Positive operators on three qubits: is AB + BA ≥ 0?

X, Y, Z are Pauli matrices, and a string is a product of them. Show that A and B are nonnegative, and decide whether AB + BA ≥ 0, as it would be for numbers.
  (a) A = 9 + 3Z₂ + 3X₁Z₂ − 3X₁Z₃; B = 8 − 4X₃ − 3Z₁X₃ − 3Z₂Z₃
  (b) A = 5 − Z₂ + X₁Z₂ − 3X₁Z₃; B = 4 − X₃ − 2Z₁X₃ + Z₂Z₃
  (c) A = 4 − 2Z₂ − X₁Z₂ + X₁Z₃; B = 8 − 2X₃ + 4Z₁X₃ + 4Z₂Z₃
  (d) A = 4 − Z₂ − X₁Z₂ + 2X₁Z₃; B = 6 − X₃ − 3Z₁X₃ + 3Z₂Z₃

Bounds are rounded outwards (lower ones down, upper ones up).

(a) A sum Σ aP of mutually anticommuting strings squares to Σ a², so it is at least −√(Σ a²). Splitting the terms into such groups,
  3Z₂ + 3X₁Z₂ − 3X₁Z₃ ≥ −9 (term by term)
and A ≥ 0. Likewise
  −4X₃ − 3Z₂Z₃ ≥ −√(16 + 9) = −5
  −3Z₁X₃ ≥ −3
and B ≥ 0. If A and B commuted, that would settle it. But AB − BA = 18iY₁Z₂X₃ + 24iX₁Y₃.

Anticommuting pairs drop out of the symmetric product: AB + BA = 144 − 24Z₂X₃ − 18Z₁Z₂X₃ − 18Z₃ + 48Z₂ − 24X₁Z₂X₃ − 66X₁Z₃ + 66X₁Z₂ + 18Y₁Y₃ − 72X₃ − 54Z₁X₃ − 54Z₂Z₃. The question is whether M = AB + BA = 144 + 6H is nonnegative, where H = −4Z₂X₃ − 3Z₁Z₂X₃ − 3Z₃ + 8Z₂ − 4X₁Z₂X₃ − 11X₁Z₃ + 11X₁Z₂ + 3Y₁Y₃ − 12X₃ − 9Z₁X₃ − 9Z₂Z₃.

Take the state (unnormalized, with Z = 1 on ↑):
  3|↑↓↑⟩ + 2|↑↓↓⟩ + 2|↓↓↑⟩ on sites 1, 2 and 3, with ⟨Z₂⟩ = −1, ⟨X₃⟩ = ⟨X₁Z₃⟩ = ⟨Z₁X₃⟩ = 12/17, ⟨Z₃⟩ = 9/17, ⟨X₁Z₂⟩ = ⟨Z₂X₃⟩ = ⟨Z₁Z₂X₃⟩ = −12/17, ⟨Y₁Y₃⟩ = 8/17, ⟨Z₂Z₃⟩ = −9/17, ⟨X₁Z₂X₃⟩ = −8/17
This gives ⟨H⟩ = −4·(−12/17) − 3·(−12/17) − 3·(9/17) + 8·(−1) − 4·(−8/17) − 11·(12/17) + 11·(−12/17) + 3·(8/17) − 12·(12/17) − 9·(12/17) − 9·(−9/17) = −458/17 ≤ −26.9411. Then ⟨M⟩ = 144 + 6·(−458/17) = −300/17 ≤ −17.6470, so the inequality is false. M's least eigenvalue (uncertified) is about −17.811.

(b) Grouping the terms,
  −Z₂ + X₁Z₂ − 3X₁Z₃ ≥ −5 (term by term)
and A ≥ 0. Likewise
  −2Z₁X₃ + Z₂Z₃ ≥ −√(4 + 1) = −√5
  −X₃ ≥ −1
and B ≥ 3 − √5 ≥ 0.76. But AB − BA = 4iY₁Z₂X₃ + 6iX₁Y₃.

Now AB + BA = 40 + 2Z₂X₃ + 4Z₁Z₂X₃ − 2Z₃ − 8Z₂ − 2X₁Z₂X₃ − 22X₁Z₃ + 2X₁Z₂ + 12Y₁Y₃ − 10X₃ − 20Z₁X₃ + 10Z₂Z₃. The question is whether M = AB + BA = 40 + 2H is nonnegative, where H = Z₂X₃ + 2Z₁Z₂X₃ − Z₃ − 4Z₂ − X₁Z₂X₃ − 11X₁Z₃ + X₁Z₂ + 6Y₁Y₃ − 5X₃ − 10Z₁X₃ + 5Z₂Z₃.

Take the state:
  |↑↑↑⟩ + 3|↑↑↓⟩ − 2|↓↑↓⟩ on sites 1, 2 and 3, with ⟨Z₂⟩ = 1, ⟨X₃⟩ = ⟨Z₁X₃⟩ = ⟨Z₂X₃⟩ = ⟨Z₁Z₂X₃⟩ = 3/7, ⟨Z₃⟩ = ⟨X₁Z₂⟩ = ⟨Z₂Z₃⟩ = −6/7, ⟨X₁Z₃⟩ = 6/7, ⟨Y₁Y₃⟩ = 2/7, ⟨X₁Z₂X₃⟩ = −2/7
This gives ⟨H⟩ = 3/7 + 2·(3/7) + 6/7 − 4 + 2/7 − 11·(6/7) − 6/7 + 6·(2/7) − 5·(3/7) − 10·(3/7) + 5·(−6/7) = −146/7 ≤ −20.8571. Then ⟨M⟩ = 40 + 2·(−146/7) = −12/7 ≤ −1.7142, so the inequality is false. M's least eigenvalue is about −1.939.

(c) Grouping the terms,
  −2Z₂ − X₁Z₂ + X₁Z₃ ≥ −4 (term by term)
and A ≥ 0. Likewise
  4Z₁X₃ + 4Z₂Z₃ ≥ −√(16 + 16) = −4√2
  −2X₃ ≥ −2
and B ≥ 6 − 4√2 ≥ 0.34. But AB − BA = 8iY₁Z₂X₃ − 4iX₁Y₃.

Now AB + BA = 64 + 8Z₂X₃ − 16Z₁Z₂X₃ − 16Z₃ − 32Z₂ + 4X₁Z₂X₃ + 8X₁Z₃ − 8X₁Z₂ + 8Y₁Y₃ − 16X₃ + 32Z₁X₃ + 32Z₂Z₃. The question is whether M = AB + BA = 64 + 4H is nonnegative, where H = 2Z₂X₃ − 4Z₁Z₂X₃ − 4Z₃ − 8Z₂ + X₁Z₂X₃ + 2X₁Z₃ − 2X₁Z₂ + 2Y₁Y₃ − 4X₃ + 8Z₁X₃ + 8Z₂Z₃.

Take the state:
  2|↑↑↓⟩ + |↓↑↑⟩ + 3|↓↑↓⟩ on sites 1, 2 and 3, with ⟨Z₂⟩ = 1, ⟨X₃⟩ = ⟨Z₂X₃⟩ = 3/7, ⟨Z₃⟩ = ⟨X₁Z₃⟩ = ⟨Z₂Z₃⟩ = −6/7, ⟨X₁Z₂⟩ = 6/7, ⟨Y₁Y₃⟩ = ⟨X₁Z₂X₃⟩ = 2/7, ⟨Z₁X₃⟩ = ⟨Z₁Z₂X₃⟩ = −3/7
This gives ⟨H⟩ = 2·(3/7) − 4·(−3/7) − 4·(−6/7) − 8 + 2/7 + 2·(−6/7) − 2·(6/7) + 2·(2/7) − 4·(3/7) + 8·(−3/7) + 8·(−6/7) = −116/7 ≤ −16.5714. Then ⟨M⟩ = 64 + 4·(−116/7) = −16/7 ≤ −2.2857, so the inequality is false. M's least eigenvalue is about −2.318.

(d) Grouping the terms,
  −Z₂ − X₁Z₂ + 2X₁Z₃ ≥ −4 (term by term)
and A ≥ 0. Likewise
  −3Z₁X₃ + 3Z₂Z₃ ≥ −√(9 + 9) = −3√2
  −X₃ ≥ −1
and B ≥ 5 − 3√2 ≥ 0.75. But AB − BA = −6iY₁Z₂X₃ − 4iX₁Y₃.

Now AB + BA = 48 + 2Z₂X₃ + 6Z₁Z₂X₃ − 6Z₃ − 12Z₂ + 2X₁Z₂X₃ + 18X₁Z₃ − 12Y₁Y₃ − 8X₃ − 24Z₁X₃ + 24Z₂Z₃. The question is whether M = AB + BA = 48 + 2H is nonnegative, where H = Z₂X₃ + 3Z₁Z₂X₃ − 3Z₃ − 6Z₂ + X₁Z₂X₃ + 9X₁Z₃ − 6Y₁Y₃ − 4X₃ − 12Z₁X₃ + 12Z₂Z₃.

Take the state:
  |↑↑↑⟩ + 4|↑↑↓⟩ + 3|↓↑↓⟩ on sites 1, 2 and 3, with ⟨Z₂⟩ = 1, ⟨X₃⟩ = ⟨Z₁X₃⟩ = ⟨Z₂X₃⟩ = ⟨Z₁Z₂X₃⟩ = 4/13, ⟨Z₃⟩ = ⟨X₁Z₃⟩ = ⟨Z₂Z₃⟩ = −12/13, ⟨Y₁Y₃⟩ = −3/13, ⟨X₁Z₂X₃⟩ = 3/13
This gives ⟨H⟩ = 4/13 + 3·(4/13) − 3·(−12/13) − 6 + 3/13 + 9·(−12/13) − 6·(−3/13) − 4·(4/13) − 12·(4/13) + 12·(−12/13) = −321/13 ≤ −24.6923. Then ⟨M⟩ = 48 + 2·(−321/13) = −18/13 ≤ −1.3846, so the inequality is false. M's least eigenvalue is about −1.536.